Bottom of the lowest band, from local energies, in a simple cubic lattice with space group Pm3̄n

A particle in the infinite continuum has H = −∇² + V, where

V = −0.6 C₁ + 0.5 C₂
C₁ = cos(x + y) + cos(x − y) + cyclic
C₂ = cos 2x cos y − cos 2x cos z + cyclic

Lengths are in units of a/2π and energies of (2πħ/a)²/2m, for a cube of side a. Reciprocal vectors G = (h, j, l) have integer entries, and |G|² = h² + j² + l². Bound the least energy E₀, which is measured from V's mean. “+ cyclic” adds the two images, under x → y → z → x, of all the terms before it in its sum.

Bounds are rounded outwards (lower ones down, upper ones up). Percentages come from the printed numbers.

Term by term V ≥ −(0.6×6 + 0.5×6) = −6.6, and subdividing the cell proves V ≥ v = −3.61. To improve on E₀ ≥ −3.61, write H = (∇ + ∇S)†·(∇ + ∇S) + ε, with S real and periodic. Here ε = V + ∇²S − |∇S|² is the local energy of exp(−S). The first term is nonnegative and annihilates exp(−S), so min ε ≤ E₀ ≤ max ε (Barta).

Build S from C₁ and C₂. Each symmetrized wave C below has −∇²C = tC, so its coefficient in ∇Cᵢ·∇Cⱼ is that in CᵢCⱼ times (tᵢ + tⱼ − t)/2.

wave | t | size at most
C₁ | 2 | 6
C₂ | 5 | 6
C₃ = cos 2x + cos 2y + cos 2z | 4 | 3
C₄ = cos 2x cos y cos z + cyclic | 6 | 3
C₅ = cos(2x + 2y) + cos(2x − 2y) + cyclic | 8 | 6
C₆ = cos 3x cos y + cos 3x cos z + cyclic | 10 | 6
C₇ = cos 2x cos 2y cos 2z | 12 | 1
C₈ = cos 3x cos 2y − cos 3x cos 2z + cyclic | 13 | 6
C₉ = cos 3x cos 2y cos z + cos 3x cos y cos 2z + cyclic | 14 | 6
C₁₀ = cos 4x + cos 4y + cos 4z | 16 | 3
C₁₁ = cos 4x cos y cos z + cyclic | 18 | 3
C₁₂ = cos(3x + 3y) + cos(3x − 3y) + cyclic | 18 | 6
C₁₃ = cos 4x cos 2y + cos 4x cos 2z + cyclic | 20 | 6

C₁² = 3 + 2 C₁ + 2 C₃ + 4 C₄ + (1/2) C₅, so |∇C₁|² = 6 + 2 C₁ − 4 C₄ − C₅
C₁C₂ = −(3/2) C₂ + (1/2) C₈, so ∇C₁·∇C₂ = −(3/2) C₂ − (3/2) C₈
C₂² = 3/2 − (3/4) C₁ + (1/2) C₃ + 2 C₄ − (1/2) C₅ − (1/2) C₆ − 3 C₇ + C₉ + (1/2) C₁₀ − C₁₁ − (1/4) C₁₂ + (1/4) C₁₃, so |∇C₂|² = 15/2 − 3 C₁ + (3/2) C₃ + 4 C₄ − (1/2) C₅ + 3 C₇ − 2 C₉ − (3/2) C₁₀ + 4 C₁₁ + C₁₂ − (5/4) C₁₃

For S = s₁C₁ + s₂C₂, ε has mean −6 s₁² − 7.5 s₂², and its terms include C₁ times −0.6 − 2 s₁ − 2 s₁² + 3 s₂² and C₂ times 0.5 − 5 s₂ + 3 s₁s₂.

The coefficients −0.3 and 0.1 would make ∇²S cancel V. Tuned for a term-by-term estimate, S = −0.14 C₁ + 0.092 C₂ gives
ε = −0.18108 − 0.333808 C₁ + 0.00136 C₂ − 0.012696 C₃ + 0.044544 C₄ + 0.023832 C₅ − 0.025392 C₇ − 0.03864 C₈ + 0.016928 C₉ + 0.012696 C₁₀ − 0.033856 C₁₁ − 0.008464 C₁₂ + 0.01058 C₁₃.
The waves add up to at most 2.9385 in size, so E₀ ≥ −3.120.

Tuned for the true minimum, S = −0.23 C₁ + 0.068 C₂ gives
ε = −0.35208 − 0.231928 C₁ + 0.11308 C₂ − 0.006936 C₃ + 0.193104 C₄ + 0.055212 C₅ − 0.013872 C₇ − 0.04692 C₈ + 0.009248 C₉ + 0.006936 C₁₀ − 0.018496 C₁₁ − 0.004624 C₁₂ + 0.00578 C₁₃.
At (0, 0, π/2), ε ≈ −1.126, and subdivision proves −1.220 ≤ ε ≤ 0.93 everywhere.

Since min ε is concave in S, it can be maximized numerically, and then proved by subdivision. The listed waves join S in order of their terms' sizes in the last ε above. The shortfall is measured from the upper end of −0.8361 ≤ E₀ ≤ −0.8360, which Ritz's method and a Schur complement give in 737 fully symmetric functions (the ground state is positive, so it has that symmetry).

waves in S | rounded coefficients of C₁, C₂ | E₀ ≥ | relative shortfall | time
C₁ and C₂ | −0.23, 0.067 | −1.220 | 46% | 0.2 s
+ C₄, C₅ | −0.29, 0.051 | −0.979 | 17% | 0.5 s
+ C₈, C₉, C₁₁ | −0.32, 0.058 | −0.898 | 7.4% | 0.6 s
+ C₃, C₆, C₇, C₁₀, C₁₂, C₁₃ | −0.34, 0.065 | −0.879 | 5.1% | 0.7 s

Add one wave to C₁ and C₂ and optimize again, for six of the eleven others. C₄ with a rounded coefficient of 0.043 gives E₀ ≥ −1.013 (removing 54% of the shortfall), C₅ with 0.011 gives −1.051 (44%), C₉ with 0.0046 gives −1.090 (34%), C₁₁ with −0.0027 gives −1.173 (12%) and C₁₃ with −0.0014 gives −1.185 (9.1%). C₈ removes little or nothing.

Second-order perturbation theory gives −0.6²×3/2 − 0.5²×(3/2)/5 ≈ −0.6150, which is provably too high, by about 26% of |E₀|.